A correlation in the Ising antiferromagnet on the bilayer honeycomb lattice

The infinite bilayer honeycomb lattice has sites A, B, C and D in each cell (x,y). The bonds are A–B, A–C, A–C(−1,0), A–C(0,−1), B–D, B–D(−1,0), B–D(0,−1), C–D and their translates, where a bare letter means cell 0. Each site has a spin + or −, and δᵢⱼ is 1 for equal spins and 0 otherwise. The Boltzmann weight has a factor (3/5)^δᵢⱼ for each bond. Up to a shift of the energy's zero, that is H = −ΣJσᵢσⱼ with βJ = −0.255. Bound ⟨δᵢⱼ⟩ on sites B and D(0,−1), averaged over the lattice's symmetries, in any periodic Gibbs state.

Bounds are rounded outwards (lower ones down, upper ones up), and the gaps between them come from the printed numbers.

Averaging over lattice symmetries and reversing all spins keeps a state Gibbs. In a Gibbs state any finite set of free sites has Boltzmann probabilities given its boundary (the Dobrushin–Lanford–Ruelle equations), but the boundary's distribution is unknown. So any quantity's average lies between its least and greatest conditional mean, and terms that average to zero by symmetry may be added to it first. The tables give these conditional means, with one boundary state for each distinct row of means, and in each ⟨X⟩ is the wanted average.

Let site 0 = A be free, with the boundary 1 = B, 2 = C, 3 = C(−1,0), 4 = C(0,−1). Take X = (δ₀₂ + δ₀₃ + δ₀₄)/3.
boundary | odds +:− | X
++++ | 81:625 | 81/706
+++− | 9:25 | 43/102
++−− | 1:1 | 1/2
+−−− | 25:9 | 9/34
X is least at ++++, so ⟨X⟩ ≥ 81/706. X is greatest at ++−−, so ⟨X⟩ ≤ 1/2.

Let sites 0 = C(−1,0) and 1 = A be free, with the boundary 2 = A(−1,0), 3 = A(−1,1), 4 = D(−1,0), 5 = B, 6 = C, 7 = C(0,−1). Take X = δ₀₁, Y = (δ₀₂ + δ₀₃ + δ₁₆ + δ₁₇)/4 and V = (δ₀₂ + δ₀₃ + δ₁₆ + δ₁₇ + δ₄₅)/5. By symmetry ⟨X⟩ = ⟨Y⟩ and ⟨X⟩ = ⟨V⟩.
boundary | odds ++:+−:−+:−− | X | Y | V | X + (1/2)(X − Y) + (3/11)(X − V) | X − (1/2)(X − Y) + (1/9)(X − V)
++++++ | 729:5625:5625:15625 | 0.5925 | 0.2302 | 0.3841 | 0.830 | 0.4345
+++++− | 81:225:625:625 | 353/778 | 271/778 | 0.479 | 0.500 | 0.398
++++−− | 81:81:625:225 | 153/506 | 117/506 | 0.385 | 0.315 | 0.258
+++−++ | 81:225:625:625 | 353/778 | 253/778 | 0.260 | 0.571 | 0.411
+++−+− | 81:81:625:225 | 153/506 | 167/506 | 0.264 | 0.299 | 0.320
+++−−− | 2025:729:15625:2025 | 0.1985 | 0.1350 | 0.1080 | 0.255 | 0.177
++−++− | 9:25:25:25 | 17/42 | 19/42 | 38/105 | 0.393 | 0.433
++−+−− | 9:9:25:9 | 9/26 | 9/26 | 18/65 | 0.365 | 0.354
++−−++ | 9:25:25:25 | 17/42 | 17/42 | 11/21 | 0.372 | 0.392
++−−+− | 9:9:25:9 | 9/26 | 11/26 | 7/13 | 0.255 | 0.363
+−+++− | 9:25:25:25 | 17/42 | 1/2 | 3/5 | 0.304 | 0.431
+−+−+− | 9:9:25:9 | 9/26 | 1/2 | 2/5 | 14/55 | 0.417
X + (1/2)(X − Y) + (3/11)(X − V) is least at +−+−+−, so ⟨X⟩ ≥ 14/55. X − (1/2)(X − Y) + (1/9)(X − V) is greatest at ++++++, so ⟨X⟩ ≤ 0.4345.

Let sites 0 = C(−1,0), 1 = A and 2 = B be free, with the boundary 3 = A(−1,0), 4 = A(−1,1), 5 = D(−1,0), 6 = C, 7 = C(0,−1), 8 = D, 9 = D(0,−1). Take X = δ₀₁, Y = (δ₁₆ + δ₁₇)/2, V = (δ₀₃ + δ₀₄)/2 and W = δ₂₅. By symmetry ⟨X⟩ = ⟨Y⟩, ⟨X⟩ = ⟨V⟩ and ⟨V⟩ = ⟨W⟩.
boundary | X | Y | V | W | X + (5/12)(X − Y) + (4/9)(X − V) + (1/9)(V − W) | X − (3/13)(X − Y) − (3/19)(X − V) + (1/30)(V − W)
+++++++ | 0.48195 | 0.40824 | 0.20348 | 0.20348 | 0.636 | 0.421
++++++− | 0.5113 | 353/978 | 0.2106 | 0.4151 | 0.685 | 0.422
+++++−− | 0.546 | 0.305 | 0.219 | 0.663 | 0.742 | 0.424
++++−++ | 0.3275 | 1/2 | 0.1662 | 0.1662 | 0.327 | 0.342
++++−+− | 0.356 | 1/2 | 0.173 | 0.356 | 0.357 | 0.354
++++−−− | 253/642 | 1/2 | 39/214 | 389/642 | 0.397 | 0.371
+++−−++ | 0.213 | 0.158 | 0.138 | 0.138 | 0.269 | 0.188
+++−−+− | 0.23055 | 81/434 | 0.14272 | 0.30862 | 0.269 | 0.201
+++−−−− | 0.256 | 0.228 | 0.149 | 0.554 | 0.270 | 0.219
++−++++ | 389/914 | 289/914 | 389/914 | 525/914 | 0.455 | 0.395
++−+++− | 253/578 | 9/34 | 253/578 | 189/578 | 0.522 | 0.401
++−++−− | 0.4464 | 0.2276 | 0.4464 | 0.1489 | 0.571 | 0.406
++−+−++ | 189/514 | 1/2 | 189/514 | 325/514 | 0.283 | 0.389
++−+−+− | 13/34 | 1/2 | 13/34 | 13/34 | 0.333 | 0.410
++−+−−− | 253/642 | 1/2 | 253/642 | 39/214 | 0.373 | 0.4256
++−−−++ | 117/370 | 81/370 | 117/370 | 253/370 | 0.316 | 0.282
++−−−+− | 189/578 | 9/34 | 189/578 | 253/578 | 0.341 | 0.309
++−−−−− | 0.3366 | 0.3054 | 0.3366 | 0.2189 | 0.363 | 0.333
+−+++++ | 0.41507 | 353/978 | 1/2 | 0.21057 | 0.432 | 0.42564
+−++++− | 389/914 | 289/914 | 1/2 | 389/914 | 0.446 | 0.415
+−+++−− | 253/578 | 9/34 | 1/2 | 389/578 | 0.463 | 0.402
+−++−++ | 0.3563 | 1/2 | 1/2 | 0.1731 | 0.269 | 0.423
+−++−+− | 189/514 | 1/2 | 1/2 | 189/514 | 0.268 | 0.424
+−++−−− | 13/34 | 1/2 | 1/2 | 21/34 | 41/153 | 0.424
+−+−−++ | 0.3086 | 81/434 | 1/2 | 0.1427 | 0.314 | 0.323
+−+−−+− | 117/370 | 81/370 | 1/2 | 117/370 | 0.295 | 0.329
+−+−−−− | 189/578 | 9/34 | 1/2 | 325/578 | 0.269 | 0.338
X + (5/12)(X − Y) + (4/9)(X − V) + (1/9)(V − W) is least at +−++−−−, so ⟨X⟩ ≥ 41/153. X − (3/13)(X − Y) − (3/19)(X − V) + (1/30)(V − W) is greatest at +−+++++, so ⟨X⟩ ≤ 0.4257.

Using every such identity gives a linear program for the boundary states' probabilities. Each row below adds one set of free sites, which replaces any that it contains. Gaps are relative to |⟨δᵢⱼ⟩ − 1/2|, the distance from random states, which is 0.143 at the last row's midpoint.
region added | unknowns | ⟨δᵢⱼ⟩ ≥ | ⟨δᵢⱼ⟩ ≤ | gap | time
each single site | 4 | 0.114 | 0.500 | 270% | <0.01 s
C(−1,0), A | 14 | 0.254 | 0.433 | 125% | <0.01 s
A, B | 22 | 0.254 | 0.433 | 125% | 0.02 s
C(−1,0), A, B | 36 | 0.285 | 0.420 | 94% | 0.02 s
C(0,−1), A(1,−1), A | 108 | 0.301 | 0.402 | 71% | 0.07 s
C(−1,0), D(−1,0), A, B | 102 | 0.301 | 0.401 | 70% | 0.04 s
A, C, D, A(1,0), A(0,1) | 82 | 0.301 | 0.393 | 64% | 0.05 s
C(0,−1), D(0,−1), A(1,−1), B(1,−1), A, B | 204 | 0.323 | 0.387 | 45% | 0.3 s
A, B, C, D, A(1,0), A(0,1), B(0,1) | 528 | 0.323 | 0.384 | 43% | 3 s
C(0,−1), D(0,−1), A(1,−1), A, B, C, D, A(1,0) | 1,072 | 0.338 | 0.377 | 27% | 26 s

In row 7, the range is [0.247, 0.411] from one region and its own symmetries alone, the same with identities between single sites and [0.301, 0.393] with those between pairs. With the weight (3/5)^(δᵢⱼ) changed to w^(δᵢⱼ), row 7 gives [0.009, 0.328] at w = 1/4, [0.077, 0.349] at w = 2/5, [0.414, 0.433] at w = 3/4 and [0.451, 0.456] at w = 5/6.